Casimir inequalities for a spin-(½, 2) Heisenberg strip with two sites and two triangles per cell

Each cell n ∈ ℤ has spins aₙ and bₙ of lengths ½ and 2 (ħ = 1), and

H = Σₙ [aₙ·bₙ + bₙ·aₙ₊₂ + aₙ·aₙ₊₁ + aₙ·aₙ₊₂].

Bound the ground-state energy per cell, e, in exact rationals by adding angular momenta.

Bounds and percentage ranges are rounded outwards (lower ends down, upper ends up), but a fraction's decimal after ≈ is rounded to the nearest. The gap and percentages come from the printed bounds.

Averaged over n, let x = ⟨aₙ·bₙ + bₙ·aₙ₊₂⟩/2, y = ⟨aₙ·aₙ₊₁⟩ and z = ⟨aₙ·aₙ₊₂⟩, so that e = 2x + y + z. A block here is two groups of spins, with one coupling inside each and one between them. The pairs in a group of total length A add up to [A(A + 1) − Σs(s + 1)]/2, and groups of lengths A ≥ B have a scalar product in [−B(A + 1), AB]. A block's lowest level, averaged over its images under the lattice's symmetries, is a linear inequality on the means, and a linear program combines these.

Single bonds give x ≥ −3/2, y ≥ −3/4 and z ≥ −3/4, so e ≥ −3 − 3/4 − 3/4 = −9/2 = −4.5.

Blocks of three spins:
- a₃·(b₁ + b₃) ≥ −½×(4 + 1), so x ≥ −5/4 (the last optimum had −3/2).
- With a₁ + a₃ of length 0 or 1, b₁·(a₁ + a₃) + 3 a₁·a₃ is at least 0 − 9/4 = −9/4 or −3 + 3/4 = −9/4, so 2x + 3z ≥ −9/4 (was −21/4).
- (a₁ + a₂ + a₃)² ≥ 3/4 (spin ½ or more) puts its three pairs' sum at or above (3/4 − 3×3/4)/2, so 2y + z ≥ −3/4 (was −9/4).
Then e = (5/3)x + (1/6)(2x + 3z) + (1/2)(2y + z) ≥ −25/12 − 3/8 − 3/8 = −17/6 ≈ −2.8333. An optimal point is x = −5/4, y = −5/12, z = 1/12.

Blocks of four spins:
- a₃·(b₁ + a₂ + b₃) ≥ −½×(9/2 + 1), so 2x + y ≥ −11/4 (was −35/12).
- With a₁ + a₃ of length 0 or 1, 2 (a₁ + a₃)·(b₁ + a₂) + 7 a₁·a₃ is at least 0 − 21/4 = −21/4 or −7 + 7/4 = −21/4, so 4x + 4y + 7z ≥ −21/4 (was −73/12).
Then e = (4/7)x + (3/7)(2x + y) + (1/7)(4x + 4y + 7z) ≥ −5/7 − 33/28 − 3/4 = −37/14 ≈ −2.6429. An optimal point is x = −5/4, y = −1/4, z = 3/28. Such blocks of five or six gain nothing in x, y and z alone.

Bring in the uncoupled p = ⟨bₙ·bₙ₊₂⟩ and q = ⟨aₙ·bₙ₊₂ + bₙ·aₙ₊₄⟩/2, which must cancel in the end:
- a₃·(b₁ + a₂ + b₃ + a₄) ≥ −½×(5 + 1), so x + y ≥ −3/2.
- With a₁ + b₁ + b₃ of length ½, 3/2, 5/2, 7/2 or 9/2, 9 a₃·(a₁ + b₁ + b₃) + a₁·b₁ + a₁·b₃ + b₁·b₃ is at least −51/4, −63/4, −71/4, −75/4 or −75/4, so 19x + 9z + p + q ≥ −75/4.
- With a₁ + b₁ of length 3/2 or 5/2, −5 b₃·(a₁ + b₁) + 4 a₁·b₁ is at least −15 − 6 = −21 or −25 + 4 = −21, so 4x − 5p − 5q ≥ −21.
Then e = (53/77)(x + y) + (6/77)(4x + 4y + 7z) + (5/99)(19x + 9z + p + q) + (1/99)(4x − 5p − 5q) ≥ −159/154 − 9/22 − 125/132 − 7/33 = −801/308 ≈ −2.6006. An optimal point is x = −93/77, y = −45/154, z = 3/28, p = 288/77, q = −39/77.

Bring in the uncoupled r = ⟨bₙ·aₙ₊₁⟩ and t = ⟨aₙ·bₙ₊₁ + bₙ·aₙ₊₃⟩/2, which must cancel in the end:
- With a₁ + b₁ + a₂ + b₃ of length 0, 1, 2, 3, 4 or 5, 10 a₃·(a₁ + b₁ + a₂ + b₃) + a₁·b₁ + a₁·a₂ + a₁·b₃ + b₁·a₂ + b₁·b₃ + a₂·b₃ is at least −27/4, −63/4, −75/4, −83/4, −87/4 or −87/4, so 21x + 11y + 10z + p + q + r + t ≥ −87/4.
- With b₁ + a₂ + b₃ + a₄ of length 0, 1, 2, 3, 4 or 5, 10 a₃·(b₁ + a₂ + b₃ + a₄) + b₁·a₂ + b₁·b₃ + b₁·a₄ + a₂·b₃ + a₂·a₄ + b₃·a₄ is at least −27/4, −63/4, −75/4, −83/4, −87/4 or −87/4, so 20x + 20y + z + p + 2r + 2t ≥ −87/4.
- With a₁ + a₃ of length 0 or 1, −b₂·(a₁ + a₃) + 2 a₁·a₃ is at least 0 − 3/2 = −3/2 or −2 + 1/2 = −3/2, so 2z − r − t ≥ −3/2.
- b₁·b₃ ≤ 2×2, so p ≤ 4.
Then e = (23/185)x + (3/37)(21x + 11y + 10z + p + q + r + t) + (1/185)(20x + 20y + z + p + 2r + 2t) + (3/185)(4x − 5p − 5q) + (17/185)(2z − r − t) − (1/185)p ≥ −23/148 − 261/148 − 87/740 − 63/185 − 51/370 − 4/185 = −1877/740 ≈ −2.5365. An optimal point is x = −5/4, y = −44/185, z = 149/740, p = 4, q = −4/5, r = 177/185, t = 35/37.

All two-group blocks of up to six among nine consecutive spins (ordered a₁, b₁, a₂, …), with 13 unknowns, give e ≥ −2.5345 from 11 inequalities, a separate certificate that is not printed. The uncoupled p, q, r and t were picked with hindsight, by trying subsets of the means in this program's certificate.

From above, take products of blocks in which two groups at full length are coupled to their least total spin. The projection theorem gives the moments, and a bond between blocks has their product. Periods of 1, 2, 3 and 4 cells were searched.
- Single spins, repeated every two cells: point a₁, b₂ up and b₁, a₂ down. Then x = −1, y = −1/4 and z = 1/4, so e ≤ −2.
- Pairs, repeated every two cells: couple b₁ with a₁ to total spin 3/2, pointing up, so that ⟨a₁·b₁⟩ = −3/2, ⟨bᶻ₁⟩ = 9/5 and ⟨aᶻ₁⟩ = −3/10; likewise b₂ with a₂, pointing down. Then x = (−2×3/2 − 2×27/50)/4 = −51/50, y = −9/100 and z = 9/100, so e ≤ −51/25 = −2.04.
- Up to four spins, repeated every four cells: couple b₁ + a₂ + b₃ (spin 9/2) with a₃ to total spin 4, pointing down, so that, for example, ⟨a₂·a₃⟩ = −11/36, ⟨b₁·a₃⟩ = −11/9, ⟨aᶻ₂⟩ = −22/45, ⟨bᶻ₁⟩ = −88/45 and ⟨aᶻ₃⟩ = 2/5; couple b₂ + b₄ + a₅ (spin 9/2) with a₄ to total spin 4, pointing up, so that, for example, ⟨b₂·a₄⟩ = −11/9, ⟨a₄·a₅⟩ = −11/36, ⟨bᶻ₂⟩ = 88/45, ⟨aᶻ₅⟩ = 22/45 and ⟨aᶻ₄⟩ = −2/5. Then x = (−4×1936/2025 − 4×11/9)/8 = −4411/4050, y = (−484/2025 − 2×11/36 − 4/25)/4 = −4091/16200 and z = 44/225, so e ≤ −36211/16200 ≈ −2.2352.

Numerically, locally translation-invariant density matrices on 7 spins certify e ≥ −2.494 (0.7 s for the best cluster tried), and a matrix-product state of bond dimension 32 certifies e ≤ −2.468 (2 s). The gap between the rational bounds −2.5345 (from all two-group blocks) and −36211/16200 is 0.299, about 12% of |e| ≈ 2.468. By the numerical bounds, the rational lower bound's own error is 13 to 23% of that gap.

The matrix-product state has x = −1.218, y = −0.232, z = 0.200, p = 3.775, q = −0.754, r = 0.895 and t = 0.841 (uncertified). Its excess over −1877/740, which includes its own error, is the sum of each inequality's slack times its multiplier:

inequality | slack | multiplier | product
x ≥ −5/4 | 0.032 | 23/185 | 0.004
21x + 11y + 10z + p + q + r + t ≥ −87/4 | 0.377 | 3/37 | 0.031
20x + 20y + z + p + 2r + 2t ≥ −87/4 | 0.197 | 1/185 | 0.001
4x − 5p − 5q ≥ −21 | 1.023 | 3/185 | 0.017
2z − r − t ≥ −3/2 | 0.164 | 17/185 | 0.015
p ≤ 4 | 0.225 | 1/185 | 0.001

These products, from the rounded means, add up to 0.069.

With coupling J on the z bonds, e = 2x + y + Jz. Keep to coupled pairs. Other blocks then matter too:
- a₃·(a₁ + a₅) ≥ −½×(1 + 1), so z ≥ −1/2.

J | optimal x, y, z | e ≥
0 to 7/4 | −5/4, −1/4, 3/28 | −11/4 + (3/28)J
7/4 to 13/4 | −5/4, −5/24, 1/12 | −65/24 + (1/12)J
13/4 to 4 | −3/8, −1/16, −1/2 | −13/16 − (1/2)J